Vibrational levels v = 0 to 6 of ²³Na²⁷Al⁻

The ²Π state of ²³Na²⁷Al⁻, not rotating and with electron spin ignored, is modelled in cm⁻¹ on the whole line by

H = −1.149 d²/dx² + V, V = 5610y² + 100y³ + 100y⁴ + 300y⁵ + 300y⁶, y = 1 − e⁻ˣ < 1.

Here x = 0.92(r − 3.154) for a bond length r in Å, and the reduced mass 12.413 u gives the kinetic coefficient K = 1.149. V was fitted to CCSD(T)/def2-TZVPPD energies from 2.72 to 4.04 Å (rms error 0.7 cm⁻¹ about its unrounded minimum) and made to keep a single well outside that range; the rounded numbers define H.

Enclose the eigenvalues E₀ < … < E₆. Could a single Morse curve have these 7 levels? All claims are about this model, not about experiment.

Bounds, including derived ones and any figure marked "at least", are rounded outwards (lower ones down, upper ones up). Unless stated otherwise, widths and differences come from the printed numbers.

A lower bound on E₆ from a trial function needs one on E₇ first. The Morse curve M = 5600(y + 0.0023)² − 4 lies under V, since V − M ≈ 3.97 − 25.76y + 10y² + 100y³ + 100y⁴ + 300y⁵ + 300y⁶ is never negative for y ≤ 1 (Sturm's theorem). Its levels, 160.7984(v + ½) − 1.149(v + ½)² − 4, are lower bounds by the min–max principle: E₀ ≥ 76.1, E₁ ≥ 234.6, E₂ ≥ 390.8, E₃ ≥ 544.7, E₄ ≥ 696.3, E₅ ≥ 845.6, E₆ ≥ 992.6 and E₇ ≥ 1137.3.

As trial functions take φ_v = exp(−(69.7 − v)x − 70.1e⁻ˣ) L_v^(139.4 − 2v)(140.2e⁻ˣ), with L a Laguerre polynomial. They are the eigenfunctions of a Morse curve close to 5646.2(y + 0.00143)², and their mean energies ε and variances σ² are rational. Kato's inequalities, ε − σ²/(β − ε) ≤ E_v ≤ ε + σ²/(ε − α) for E_(v−1) ≤ α < ε < β ≤ E_(v+1), pass each level's best bound so far to its neighbour. Going down, the first step is 998.75431 − 7.4199/(1137.3 − 998.75431) for E₆. Going up from E₀ ≤ 80.0293, the first step is 238.43405 + 3.6225/158.40475 for E₁.

v | ε | σ² | lower | upper
0 | 80.02929 | 1.480 | 80.0199 | 80.0293
1 | 238.43405 | 3.6225 | 238.4108 | 238.4570
2 | 394.69673 | 4.3355 | 394.6685 | 394.7245
3 | 548.83950 | 4.0387 | 548.8129 | 548.8658
4 | 700.88349 | 3.5422 | 700.8598 | 700.9068
5 | 850.84876 | 4.0946 | 850.8210 | 850.8761
6 | 998.75431 | 7.4199 | 998.7007 | 998.8045

Lehmann's method uses all functions at once: if (H − λ)(H − 1137.3) is negative on a j-dimensional space, at least j levels lie between λ and 1137.3, and as at most 7 lie below that, E_(7−j) > λ. Take exp(−(63.7 + k)x − 70.1e⁻ˣ) for k = 0, …, N − 1, which span φ₀ to φ₆ at N = 7. With Ritz values from above, the widths for some of the levels, in parts per million of the fundamental (158.4 cm⁻¹), are as follows. The first row is the table above, and the others are taken before rounding. Only the first row's time includes optimizing the exponents.

functions | E₀ | E₁ | E₃ | E₄ | E₅ | E₆ | time
one each | 59 | 290 | 330 | 300 | 350 | 660 | 700 ms
N = 7 | <0.001 | 0.0056 | 2.1 | 29 | 72 | 290 | 10 ms
N = 11 | <0.001 | <0.001 | <0.001 | 0.0035 | 0.018 | 13 | 10 ms
N = 15 | <0.001 | <0.001 | <0.001 | <0.001 | <0.001 | <0.001 | 20 ms

For v = 3 and 4, ε is provably below E_v (by up to 0.0023), so the mean alone would have been a false upper bound. The best of these enclosures for ²³Na²⁷Al⁻, rounded outwards, are:

v | E_v | E_v − 2E_(v−1) + E_(v−2)
0 | [80.02025, 80.02026] | –
1 | [238.42979, 238.42980] | –
2 | [394.69664, 394.69665] | [−2.14271, −2.14267]
3 | [548.84176, 548.84177] | [−2.12175, −2.12171]
4 | [700.88479, 700.88480] | [−2.10211, −2.10207]
5 | [850.84406, 850.84407] | [−2.08378, −2.08374]
6 | [998.73667, 998.73668] | [−2.06668, −2.06664]

A Morse spectrum has equal second differences, so these levels are not one. Extrapolating it from the lowest three gives 15E₂ − 24E₁ + 10E₀ for v = 6. That lies in [998.33690, 998.33739], and is too low by at least 0.39 cm⁻¹.

Gaps and ratios use the printed bounds unless stated. Intermediate decimals and uncertified values are each rounded from full precision.